The 2pσ level of ArH¹⁸⁺ at R = 0.15 bohr

An electron in ℝ³ has H = −½Δ − 18/r_A − 1/r_B in atomic units, with A and B fixed 0.15 apart. In ξ = (r_A+r_B)/0.15 and η = (r_B−r_A)/0.15, 2pσ has axial angular momentum m = 0, no node in ξ and one node in η. We enclose the 2pσ eigenvalue E.

Bounds are rounded outwards (lower ones down, upper ones up). Gaps and percentages come from the printed numbers, unless stated otherwise.

At R = 0 the level is the 2p state of charge 19, at −361/8. 1sσ and 2pσ never cross, so at large R they end at −162 (n = 1 on A) and −81/2 (n = 2 on A), 2pσ with parabolic numbers n₁ = 0, n₂ = 1. The united-atom series −361/8 − (1083/10)R² estimates −47.6, without proof.

With E = −(800/9)p², 2r_Ar_B(H−E) splits into
X = −∂(ξ²−1)∂ + p²(ξ²−1) − 2.85ξ on ξ > 1 and Y = −∂(1−η²)∂ + p²(1−η²) − 2.55η on |η| < 1.
Let α be X's lowest eigenvalue, and β Y's second. Both grow with p, and they cancel at the p of 2pσ. So any p and λ with α ≥ λ ≥ −β prove E ≥ −(800/9)p², and the reverse inequalities prove the reverse.

For a lower bound take p = 0.723 and λ = −2.67, and put ν = 2.85/2p = 475/241 and x = 1.446(ξ−1). Expand in Laguerre functions, f = e^(−x/2) Σ cₖLₖ(x). X is the diagonal 2.892(k+1/2) − ν(ν−1) − 2.85, plus D†D with D = x d/dx + x/2 − 234/241. D†D is a sum of squares that link neighbouring k. Dropping the squares that reach k ≥ 2 can only lower X + 2.67. It leaves a diagonal tail ≥ 5.13 and this form, exact in the proof and rounded here:
−0.6477c₀² + 2.244c₁² + (0.9710c₀ + c₁)².
Gaussian elimination, here and below on the exact form, gives the pivots 0.295 (c₀), 0.0490 (c₁). Each negative one counts an eigenvalue under λ, and with no negative pivot, α ≥ −2.67.

On series Σ (2l+1)uₗPₗ(η) of Legendre polynomials, Y − 2.67 has the form Σ [(2l+1)(l²+l−5.22)uₗ² + 2.55(l+1)(uₗ−uₗ₊₁)² + 0.522729(l+1)(l+2)(uₗ−uₗ₊₂)²/(2l+3)]. Dropping the squares that reach l ≥ 5 leaves a tail ≥ 24.78 and this symmetric 5×5 band matrix:
l | diagonal | to l+1 | to l+2 | pivot
0 | −2.322 | −2.55 | −0.3485 | −2.32
1 | −1.383 | −5.1 | −0.6273 | 1.42
2 | 17.89 | −7.65 | −0.8961 | 2.26
3 | 65.94 | −10.2 | – | 23.7
4 | 144.1 | – | – | 135
With one negative pivot, β ≥ 2.67 and E ≥ −(800/9)(0.723)² ≥ −46.47.

For an upper bound keep every square, but set the coefficients with k ≥ 2 or l ≥ 5 to zero, which can only raise α and β. At p = 0.72, λ = −2.685 and ν = 95/48, X + 2.685 gives
−0.6629c₀² + 2.217c₁² + (0.9792c₀ + c₁)² + (−0.02083c₁)²,
which is about −0.047 at (c₀, c₁) = (7, −2), so α < −2.685. Y − 2.685 gives Σ [(2l+1)(l²+l−5.235)uₗ² + 2.55(l+1)(uₗ−uₗ₊₁)² + 0.5184(l+1)(l+2)(uₗ−uₗ₊₂)²/(2l+3)]:
l | diagonal | to l+1 | to l+2 | pivot
0 | −2.339 | −2.55 | −0.3456 | −2.34
1 | −1.433 | −5.1 | −0.6221 | 1.35
2 | 17.81 | −7.65 | −0.8887 | 1.29
3 | 66.98 | −10.2 | – | −8.04
4 | 158.1 | – | – | 193
With 2 negative pivots, β < 2.685 and E < −46.08.

Keeping N Laguerre and L Legendre terms, and tuning p, gives these bounds on E. The spreads are the distances between the two bounds on α, and on β, at the true p.
N | L | α spread | β spread | lower | upper | gap/(−E) | time
0 | 0 | – | – | −240 | none | – | 5 ms
2 | 3 | 4×10⁻⁵ | 0.3 | −51.7 | −45.7 | 13% | 6 ms
2 | 5 | 4×10⁻⁵ | 0.0005 | −46.1739 | −46.1648 | 0.020% | 6 ms
2 | 7 | 4×10⁻⁵ | 4×10⁻⁸ | −46.16568 | −46.16496 | 0.0016% | 6 ms
3 | 7 | 2×10⁻⁶ | 4×10⁻⁸ | −46.165277 | −46.165243 | 7.4×10⁻⁵% | 6 ms
4 | 7 | 2×10⁻⁷ | 4×10⁻⁸ | −46.1652604 | −46.1652563 | 8.9×10⁻⁶% | 8 ms
The first row, with no squares, solves 2p + 1.425/p − 2.030625/p² = 3.4. With long cuts but one whole group of squares omitted, the bound is −166 without 2.55(1−η) (260% too low), −55.2 without D†D (20% too low) and −52.0 without p²(1−η²) (13% too low). The estimate −47.6 was 3.1% too low.

Uncertified, the eigenfunctions of X and Y for 2pσ have ⟨ξ⟩ = 2.195, ⟨ξ²⟩ = 5.899, ⟨η⟩ = −0.227 and ⟨η²⟩ = 0.452. So ⟨1/r_A⟩ = (40/3)(2.195 − 0.227)/(5.899 − 0.452) = 4.82, ⟨1/r_B⟩ = (40/3)(2.195 + 0.227)/(5.899 − 0.452) = 5.93. Their unrounded values give ⟨−½Δ⟩ = 46.5 and, by the virial theorem, dE/dR = −2.1.

Changing B's charge at R = 0.15, cuts that reach a gap of 0.01% before rounding give:
Z_B | p | N | L | E
0 | 0.68 | 2 | 6 | [−40.501, −40.499]
0.25 | 0.69 | 2 | 6 | [−41.869, −41.867]
0.5 | 0.70 | 2 | 6 | [−43.269, −43.267]
0.75 | 0.71 | 2 | 6 | [−44.701, −44.699]
1 | 0.72 | 2 | 6 | [−46.166, −46.164]
1.25 | 0.73 | 2 | 6 | [−47.665, −47.663]
1.5 | 0.74 | 2 | 6 | [−49.197, −49.194]